An expectation value from energy bounds for a quadratic potential with a 1/r⁴ core in five dimensions

(a) A particle in five dimensions has H = −∇² + V with V = r² + 1/(4r⁴) (ħ²/2m = 1). E₀ is its lowest energy with angular momentum ℓ = 1. Enclose ⟨r²⟩₀, the average in the eigenstate of energy E₀.
(b) As in (a), with V = r² + 1/(2r⁴).
(c) As in (a), with V = r² + 1/r⁴.

Bounds are rounded outwards (lower ones down, upper ones up). Gaps and percentages come from the rounded numbers as printed.

(a) Writing ψ = rYf(r), with Y a spherical harmonic, makes f a radial function in 7 dimensions, with ∇²f = f″ + 6f′/r and weight r⁶.

If H + λO ≥ e, then E₀ + λ⟨O⟩₀ ≥ e. With an upper bound on E₀, each sign of λ bounds ⟨O⟩₀ from one side. Here O = r². Take f = φ = r^(1/8) e^(−r²/2), so that f′/φ = 1/(8r) − r. Averaging over the normalized φ², ⟨rⁿ⁺²⟩/⟨rⁿ⟩ = (4n + 29)/8, so ⟨1/r⁴⟩ = 64/273, ⟨1/r²⟩ = 8/21 and ⟨r²⟩ = 29/8. Then
  kinetic = ⟨r² − 1/4 + 1/(64r²)⟩ = 29/8 − 1/4 + 1/168 = 71/21
  potential = ⟨r² + 1/(4r⁴)⟩ = 29/8 + 16/273 = 8045/2184
and E₀ ≤ 71/21 + 8045/2184 = 5143/728 < 7.065. That decimal is used below.

For real W(r), integrating ‖f′ + Wf‖² by parts gives H = A†A + U, with A = d/dr + W and U = V + div W − W², where div W = W′ + 6W/r (it is enough to treat f that vanish near r = 0). As A†A ≥ 0, H ≥ inf U, and a number lies under U if the difference can be written with no negative term.

With λ = 1/5, V becomes 6r²/5 + 1/(4r⁴). For W = 13r/12,
  div W = 91/12 and W² = 169r²/144
  U = 19r²/720 + 91/12 + 1/(4r⁴)
  r⁴(U − 123/16) = 19r⁶/720 − 5r⁴/48 + 1/4 = (19/720)r²(r² − 5/2)² + (1/36)(r² − 3)² + r²/576 ≥ 0
so H + (1/5)O ≥ 123/16 > 7.68. Hence ⟨O⟩₀ ≥ (123/16 − 7.065)/(1/5) = 249/80 > 3.11.

With λ = −1/5, V becomes 4r²/5 + 1/(4r⁴). For W = 89r/100,
  div W = 623/100 and W² = 7921r²/10000
  U = 79r²/10000 + 623/100 + 1/(4r⁴)
  r⁴(U − 1569/250) = 79r⁶/10000 − 23r⁴/500 + 1/4 = (r² − 4)²(79r²/10000 + 39/2500) + (1/625)(r² − 1/2)² ≥ 0
so H − (1/5)O ≥ 1569/250 > 6.27. Hence ⟨O⟩₀ ≤ (1569/250 − 7.065)/(−1/5) = 789/200 < 3.95.

So 3.11 ≤ ⟨r²⟩₀ ≤ 3.95, a gap of 45% of the observable's standard deviation (1.88). Numerically (uncertified) ⟨r²⟩₀ ≈ 3.561. On the same scale the lower bound misses it by 24%, and the upper by 21%.

(b) Take f = φ = r^(1/6) e^(−r²/2), so that f′/φ = 1/(6r) − r. Averaging over the normalized φ², ⟨rⁿ⁺²⟩/⟨rⁿ⟩ = (3n + 22)/6, so ⟨1/r⁴⟩ = 9/40, ⟨1/r²⟩ = 3/8 and ⟨r²⟩ = 11/3. Then
  kinetic = ⟨r² − 1/3 + 1/(36r²)⟩ = 11/3 − 1/3 + 1/96 = 107/32
  potential = ⟨r² + 1/(2r⁴)⟩ = 11/3 + 9/80 = 907/240
and E₀ ≤ 107/32 + 907/240 = 3419/480 < 7.123. That decimal is used below.

With λ = 1/5, V becomes 6r²/5 + 1/(2r⁴). For W = 13r/12,
  div W = 91/12 and W² = 169r²/144
  U = 19r²/720 + 91/12 + 1/(2r⁴)
  r⁴(U − 1111/144) = 19r⁶/720 − 19r⁴/144 + 1/2 = (r² − 10/3)²(19r²/720 + 19/432) + 11/972 ≥ 0
so H + (1/5)O ≥ 1111/144 > 7.71. Hence ⟨O⟩₀ ≥ (1111/144 − 7.123)/(1/5) = 10661/3600 > 2.96.

With λ = −1/5, V becomes 4r²/5 + 1/(2r⁴). For W = 7r/8,
  div W = 49/8 and W² = 49r²/64
  U = 11r²/320 + 49/8 + 1/(2r⁴)
  r⁴(U − 4019/640) = 11r⁶/320 − 99r⁴/640 + 1/2 = (r² − 3)²(11r²/320 + 33/640) + 23/640 ≥ 0
so H − (1/5)O ≥ 4019/640 > 6.27. Hence ⟨O⟩₀ ≤ (4019/640 − 7.123)/(−1/5) = 13493/3200 < 4.22.

So 2.96 ≤ ⟨r²⟩₀ ≤ 4.22, a gap of 67% of the observable's standard deviation (1.89). Numerically (uncertified) ⟨r²⟩₀ ≈ 3.615. On the same scale the lower bound misses it by 35%, and the upper by 32%.

(c) Take f = φ = √r·e^(−13r²/24), so that f′/φ = 1/(2r) − 13r/12. Averaging over the normalized φ², ⟨rⁿ⁺²⟩/⟨rⁿ⟩ = 6(n + 8)/13, so ⟨1/r⁴⟩ = 169/864, ⟨1/r²⟩ = 13/36 and ⟨r²⟩ = 48/13. Then
  kinetic = ⟨169r²/144 − 13/12 + 1/(4r²)⟩ = 13/3 − 13/12 + 13/144 = 481/144
  potential = ⟨r² + 1/r⁴⟩ = 48/13 + 169/864 = 43669/11232
and E₀ ≤ 481/144 + 43669/11232 = 81187/11232 < 7.229. That decimal is used below.

With λ = 1/5, V becomes 6r²/5 + 1/r⁴. For W = 13r/12,
  div W = 91/12 and W² = 169r²/144
  U = 19r²/720 + 91/12 + 1/r⁴
  r⁴(U − 387/50) = 19r⁶/720 − 47r⁴/300 + 1 = (r² − 4)²(19r²/720 + 49/900) + r²/75 + 29/225 ≥ 0
so H + (1/5)O ≥ 387/50 = 7.74. Hence ⟨O⟩₀ ≥ (387/50 − 7.229)/(1/5) = 511/200 > 2.55.

With λ = −1/5, V becomes 4r²/5 + 1/r⁴. For W = 7r/8,
  div W = 49/8 and W² = 49r²/64
  U = 11r²/320 + 49/8 + 1/r⁴
  r⁴(U − 158/25) = 11r⁶/320 − 39r⁴/200 + 1 = (11/320)r²(r² − 4)² + (2/25)(r² − 55/16)² + 7/128 ≥ 0
so H − (1/5)O ≥ 158/25 = 6.32. Hence ⟨O⟩₀ ≤ (158/25 − 7.229)/(−1/5) = 909/200 < 4.55.

So 2.55 ≤ ⟨r²⟩₀ ≤ 4.55, a gap of 105% of the observable's standard deviation (1.90). Numerically (uncertified) ⟨r²⟩₀ ≈ 3.710. On the same scale the lower bound misses it by 61%, and the upper by 44%.